Spectral gap of a quantum graph with 13 vertices and 14 wires

The wires are AG, AJ, BC, DE, FG, FI, GL of length 1; AB, BD, BI, DK, EF, EH, IM of length 3. The Hamiltonian is −d²/dx², with ψ continuous and outgoing slopes that add up to zero at each vertex, so λ₁ = 0. Bound the gap λ₂. How far does it rise when two vertices are merged?

Bounds are rounded outwards (lower ones down, upper ones up). Percentages and ratios come from the printed bounds.

Cutting AJ, BC, DK, EH, GL or IM disconnects the graph, so rearrangement compares it only with an interval of the same length 28 (Nicaise): λ₂ ≥ π²/784 ≥ 0.0125.

From above, take ψ linear on each wire, with A = −4, B = −2, C = −2, D = 5, E = 5, F = −3, G = −4, H = 8, I = −4, J = −4, K = 8, L = −4, M = −6.

wire | ℓ | ∫ψ′² | ∫ψ | ∫ψ²
AB | 3 | 4/3 | −9 | 28
AG | 1 | 0 | −4 | 16
AJ | 1 | 0 | −4 | 16
BC | 1 | 0 | −2 | 4
BD | 3 | 49/3 | 9/2 | 19
BI | 3 | 4/3 | −9 | 28
DE | 1 | 0 | 5 | 25
DK | 3 | 3 | 39/2 | 129
EF | 3 | 64/3 | 3 | 19
EH | 3 | 3 | 39/2 | 129
FG | 1 | 1 | −7/2 | 37/3
FI | 1 | 1 | −7/2 | 37/3
GL | 1 | 0 | −4 | 16
IM | 3 | 4/3 | −15 | 76
all | 28 | 149/3 | −5/2 | 1589/3

With its mean removed, λ₂ ≤ (149/3)/(1589/3 − (−5/2)²/28) = 16688/177893 ≤ 0.09381.

On all such functions, ∫ψ′² − 0.093∫ψ² has the diagonal (2.178, 1.69, 0.969, 1.450, 1.450, 2.178, 2.907, 0.2403, 1.450, 0.969, 0.2403, 0.969, 0.2403) and the off-diagonals −1.0155 for ℓ = 1 and −0.3798 for ℓ = 3. Of its pivots 2.18, 1.62, 0.334, 1.19, 0.584, 1.93, 1.74, −0.062, 2.39, 0.476, 0.269, 0.209, 0.0019, one is negative, so these functions' gap exceeds 0.093. The rest of a general ψ vanishes at the vertices, adds its energy without a cross term, and costs at least π²/9. By Cauchy–Schwarz, 1/λ₂ ≤ 1/0.093 + 9/π², so λ₂ ≥ 0.08572. Dividing the wires into equal elements, the same two arguments give:

length | nodes | lower | upper | width/upper | time
1 | 27 | 0.08803 | 0.08883 | 0.90% | 2 ms
1/2 | 55 | 0.08813 | 0.08834 | 0.24% | 4 ms
1/4 | 111 | 0.088166 | 0.088216 | 0.057% | 10 ms
1/8 | 223 | 0.088172 | 0.088186 | 0.016% | 50 ms

On a wire of length ℓ, a solution of energy k² is fixed by its end values, which allows an exact count. The number of levels below k² is Σ⌊kℓ/π⌋ plus the number of negative Gaussian pivots of the vertex matrix with diagonal Σ cot kℓ and off-diagonals −1/sin kℓ.

Here every kℓ is below π, so only the pivots count.

k | pivots, A to M | count
0.29694 | 7.34, 5.47, 1.13, 4.01, 1.97, 6.51, 5.88, −0.219, 7.80, 1.60, 0.911, 0.722, 8.2×10⁻⁵ | 1
0.29695 | 7.34, 5.47, 1.13, 4.01, 1.97, 6.51, 5.88, −0.219, 7.80, 1.60, 0.911, 0.722, −0.00020 | 2

The count alone gives 0.0881733 ≤ λ₂ ≤ 0.0881794, and its lower bound is 7.1 times the first one.

Merging is one constraint, so the new gap lies between λ₂ and λ₃. The same count gives λ₃ ≤ 0.1762, and is repeated for eight of the 78 pairs, starting where the trial ψ differs most.

merged | trial ψ at its vertices | new λ₂ ≥ | new λ₂ ≤ | change of midpoint
H with M | 8, −6 | 0.12477 | 0.12478 | +42%
K with L | 8, −4 | 0.12145 | 0.12146 | +38%
D with G | 5, −4 | 0.14081 | 0.14082 | +60%
B with E | −2, 5 | 0.11651 | 0.11652 | +32%
A with C | −4, −2 | 0.090237 | 0.090238 | +2.3%
I with M | −4, −6 | 0.090659 | 0.090660 | +2.8%
A with I | −4, −4 | 0.088195 | 0.088196 | +0.02%
J with L | −4, −4 | 0.088213 | 0.088214 | +0.04%

Among these, the largest rise is 60%, for D with G.